Five pairs in 10 uncorrelated levels, with constant pairing

A grain has 10 twofold levels at ε₁, …, ε₁₀ = 0, 0.5, 1.4, 5.1, 5.4, 6, 6.4, 8.6, 8.6, 9. With b_i† creating a pair in level i and n_i = b_i†b_i = 0 or 1, H = Σ 2ε_i n_i − Σ G_ij b_i†b_j, where G_ij = 0.3 for all i and j. Bound the lowest energy E of 10 electrons that are all paired (252 states).

Bounds are rounded outwards (lower ones down, upper ones up). Gaps come from the printed numbers.

The best single filling of five levels gives E ≤ 24.8 − 1.5 = 23.3. Second-order perturbation theory lowers that by 0.3²/1.2 + 0.3²/1.8 + 0.3²/2 + 0.3²/2.6 + … (25 terms) ≈ 0.382, to 22.918, which the bounds below show to be over E. ⟨H⟩ is linear in the positive matrix P_ij = ⟨b_i†b_j⟩ of trace 5, and a single pair's energies are ≥ −0.54, 0.72, 2.53, 9.62, …, so E ≥ 5·(−0.54) = −2.70. Yang's cap of 5·6/10 = 3 on P's eigenvalues gives E ≥ 3·(−0.54) + 2·0.72 ≥ −0.18.

Projected BCS gives E ≤ 22.682 and diagonalization gives E ≤ 22.655, a gain of 0.645 on the single filling, and gaps are shares of that. Minimizing ⟨H⟩ under more and more conditions that every state obeys (⪰ 0 marks a Gram matrix) gives lower bounds:
(1) P ⪰ 0, ⟨n_i⟩ ≤ 1 and Σ⟨n_i⟩ = 5 (55 moments, 30 ms): E ≥ 14.730, gap 1229%. This optimum has |P(1,2)| = 1.00, above √((1 − ⟨n₁⟩)(1 − ⟨n₂⟩)) = √((1 − 1.00)(1 − 1.00)), which (2) forbids.
(2) Holes, ⟨b_i b_j†⟩ ⪰ 0 (55 moments, 30 ms): E ≥ 22.510, gap 22%.
(3) Positive density matrices for all 45 sets of two levels (100 moments, 0.1 s): E ≥ 22.510, no gain to these digits.
(4) ⟨n_i n_j⟩ ⪰ 0 and Σ_j ⟨n_i n_j⟩ = 5⟨n_i⟩ (100 moments, 90 ms): E ≥ 22.633, gap 3.4%.
(5) The 20 matrices ⟨m b_i†b_j + (1 − m) b_j b_i†⟩ ⪰ 0, with m = n_k or 1 − n_k and i, j ≠ k (100 moments, 0.1 s): E ≥ 22.633, no gain to these digits.
(6) Both halves of (5) separately, with Σ_(k≠i,j) ⟨n_k b_i†b_j⟩ = 4 P_ij for i ≠ j (460 moments, 0.6 s): E ≥ 22.641, gap 2.2%.
At (5), dropping (2) gives 22.601, (3) gives 22.514 and (4) gives 22.611.

Some of the moments at some of these optima (uncertified), beside the trial states':
optimum | (1) | (2) | (4) | (6) | projected BCS | diagonalization
⟨n₁⟩ | 1.00 | 0.99 | 0.99 | 0.99 | 1.00 | 0.99
⟨n₂⟩ | 1.00 | 0.99 | 0.99 | 0.99 | 0.99 | 0.99
⟨n₃⟩ | 1.00 | 0.99 | 0.99 | 0.99 | 0.99 | 0.99
⟨n₄⟩ | 0.92 | 0.75 | 0.89 | 0.88 | 0.89 | 0.89
⟨n₅⟩ | 0.54 | 0.69 | 0.81 | 0.81 | 0.83 | 0.82
⟨n₆⟩ | 0.25 | 0.33 | 0.18 | 0.18 | 0.17 | 0.18
⟨n₇⟩ | 0.17 | 0.19 | 0.10 | 0.10 | 0.09 | 0.09
⟨n₈⟩ | 0.04 | 0.02 | 0.02 | 0.02 | 0.01 | 0.01
⟨n₉⟩ | 0.04 | 0.02 | 0.02 | 0.02 | 0.01 | 0.01
⟨n₁₀⟩ | 0.04 | 0.02 | 0.01 | 0.01 | 0.01 | 0.01
P(5,1) | 0.73 | 0.05 | 0.03 | 0.03 | 0.03 | 0.03
P(5,4) | 0.70 | 0.28 | 0.13 | 0.13 | 0.13 | 0.13
P(5,6) | 0.37 | 0.42 | 0.31 | 0.30 | 0.28 | 0.29
P(5,7) | 0.30 | 0.32 | 0.22 | 0.22 | 0.21 | 0.21
P(5,10) | 0.14 | 0.09 | 0.07 | 0.07 | 0.08 | 0.07
P's top eigenvalue | 5.00 | 1.64 | 1.32 | 1.31 | 1.29 | 1.30

So E is 22.641 to 22.655, with the lower bound from step (6), whose own certificate isn't printed. Other sectors are bounded by separate runs of step (6) and of the trial states. With levels 5 and 6 blocked by single electrons (energy 5.4 + 6) and four pairs in the rest, the total is 24.019 to 24.020. Breaking that pair changes the energy by 1.364 to 1.379, against 0.6 without interaction. With levels 4 and 6 blocked by single electrons (energy 5.1 + 6) and four pairs in the rest, the total is 24.298 to 24.300. Breaking that pair changes the energy by 1.643 to 1.659, against 0.9 without interaction.